The ground-state spin of spins 2 on a closed ladder of 5 rungs with crossed diagonals

All 10 sites have spin s = 2. H = Σ J Sᵢ·Sⱼ over 25 bonds:
J = 2 on 1–2, 1–5, 2–3, 3–4, 4–5, 6–7, 6–10, 7–8, 8–9, 9–10
J = 1 on 1–6, 1–7, 1–10, 2–6, 2–7, 2–8, 3–7, 3–8, 3–9, 4–8, 4–9, 4–10, 5–6, 5–9, 5–10
Without diagonalizing, which total spin from 0 to 20 has the least energy E(S)? M is the total Sᶻ.

Bounds are rounded outwards (lower ones down, upper ones up). Differences and the percentage come from the printed bounds.

Lieb–Mattis fails on the loop 1–2–6–1, with its 3 antiferromagnetic bonds. A best collinear state turns 2, 4, 5, 7, 9 down and frustrates 1–6, 1–10, 2–7, 3–8, 4–5, 4–9, 5–9, 6–10, for an energy −140 + 2×40 = −60 and |M| = 0.

S(A) sums the spins on the sites A, and a ⊗ b → c gives the sizes of two spins and of their sum. In a coupled state Sᵢ acts as gᵢS(A) (projection theorem), with g = 1 at first. Joining A to B adds the energy K times the product S(A)·S(B), where K = Σ J gᵢgⱼ over the bonds between them:
  Align S(1,6) to 4: g = 1/2, inner bonds 1×4 = 4.
  Align S(2,7) to 4: g = 1/2, inner bonds 1×4 = 4.
  Align S(3,8) to 4: g = 1/2, inner bonds 1×4 = 4.
  Align S(4,9) to 4: g = 1/2, inner bonds 1×4 = 4.
  S(4,9) with S₅, 4 ⊗ 2 → 2: product (6 − 20 − 6)/2 = −10, K = 2×(1/2) + 1×(1/2) = 1.5, energy −15; g scales by (20 − 10)/6 = 5/3 and −2/3.
  S(1,6) with S₁₀, 4 ⊗ 2 → 2: product (6 − 20 − 6)/2 = −10, K = 1×(1/2) + 2×(1/2) = 1.5, energy −15; g scales by (20 − 10)/6 = 5/3 and −2/3.
  S(1,6,10) with S(2,7), 2 ⊗ 4 → 2: product (6 − 6 − 20)/2 = −10, K = 2×2×(1/2)×(5/6) + 2×1×(1/2)×(5/6) = 2.5, energy −25; g scales by (6 − 10)/6 = −2/3 and 5/3.
  S(1,2,6,7,10) with S(4,5,9), 2 ⊗ 2 → 4: product (20 − 6 − 6)/2 = 4, K = 2×(−2/3)×(−5/9) + 1×(−2/3)×(−5/9) + 1×(4/9)×(5/6) + 1×(−2/3)×(4/9) + 2×(4/9)×(5/6) = 52/27, energy 208/27; g scales by 1/2 and 1/2.
  S(1,2,4,5,6,7,9,10) with S(3,8), 4 ⊗ 4 → 0: product (0 − 20 − 20)/2 = −20, K = 4×2×(5/12)×(1/2) + 4×1×(5/12)×(1/2) = 2.5, energy −50.
So min E ≤ 4×4 − 2×15 − 25 + 208/27 − 50 = −2195/27, with S = 0. A matrix-product state certifies E(0) ≤ −93.653. Any sector with a lower bound above that is out.

Split H − 12M into solvable pieces, whose minima add up to a lower bound. M′ is a piece's own M:
  S₁·S₂ − 2M′ is least at 2 ⊗ 2 → 1: −5 − 2×1 = −7; likewise S₁·S₅, S₂·S₃, S₃·S₄, S₄·S₅, S₆·S₇, S₆·S₁₀, S₇·S₈, S₈·S₉ and S₉·S₁₀
  −S₁·S₆ is least at 2 ⊗ 2 → 4: −4; likewise S₂·S₇, S₃·S₈, S₄·S₉ and S₅·S₁₀
  0.5 S(1,2,6,7)² − 4M′ is least at spin 3: 0.5×12 − 4×3 = −6; likewise S(1,5,6,10)², S(2,3,7,8)², S(3,4,8,9)² and S(4,5,9,10)²
Bonds in several pieces get their full J: 2×1 = 2 on 1–2; 2×1 − 1 = 1 on 1–6 (and bonds equivalent by symmetry). The pieces' fields total 2×4 + 2×2 = 12 on every site. Subtract the squares' s(s+1) terms, 60. The sum is −10×7 − 5×4 − 5×6 − 60 = −180, so at M = S, E(S) ≥ −180 + 12S. That reaches −93.653 at S ≈ 7.20, and excludes S ≥ 8.

A moment bound minimizes ⟨H⟩ requiring only ⟨O†O⟩ ≥ 0 for spin polynomials O of a given degree (at degree 3, scalars and vectors on connected sites), and that S² acts as S(S+1) in the moments used. Optimality adds two facts about a sector's lowest state: ⟨[H, Sᵢ·Sⱼ×Sₖ]⟩ = 0, and ⟨[O, [H, O]]⟩ ≥ 0 for O = Σ c Sᵢ·Sⱼ. Certified bounds on E(S) (costs are for S = 0), with a dash where one wasn't run:
S | multiplets | degree 1 (5 moments, <0.1 s) ≥ | degree 2 (76, <0.1 s) ≥ | + optimality (76, 0.1 s) ≥ | + degree 3 (694, 2 s) ≥ | trial ≤
0 | 19,845 | −115.624 | −94.500 | −94.306 | −93.710 | −93.653
1 | 56,925 | −114.538 | −93.429 | −93.247 | −92.604 | −92.213
2 | 86,725 | −112.367 | −91.276 | – | – | –
3 | 106,050 | −109.111 | −88.043 | – | – | –
4 | 113,706 | −104.770 | −83.728 | – | – | –
5 | 110,529 | −99.342 | −78.328 | – | – | –
6 | 98,945 | −92.830 | −71.835 | – | – | –
7 | 82,215 | −85.232 | – | – | – | –
The spins not listed are already excluded.

Degree 1 removes S = 6 and 7; degree 2 removes S = 1 to 5. E(0) is enclosed to 0.057 (0.061% of 93.653). So the ground state has S = 0, as the collinear state suggests. The lowest level of another spin lies between −92.604 + 93.653 = 1.049 and −92.213 + 93.71 = 1.497 higher. In H − hM, no higher spin crosses before h = 1.049.

Uncertified, symmetrized ⟨Sᵢ·Sⱼ⟩ at S = 0 in the last relaxation (trial state in brackets), for one bond of each symmetry class: −4.00 (−4.00) on 1–2, 3.68 (3.70) on 1–6, −3.20 (−3.23) on 1–7.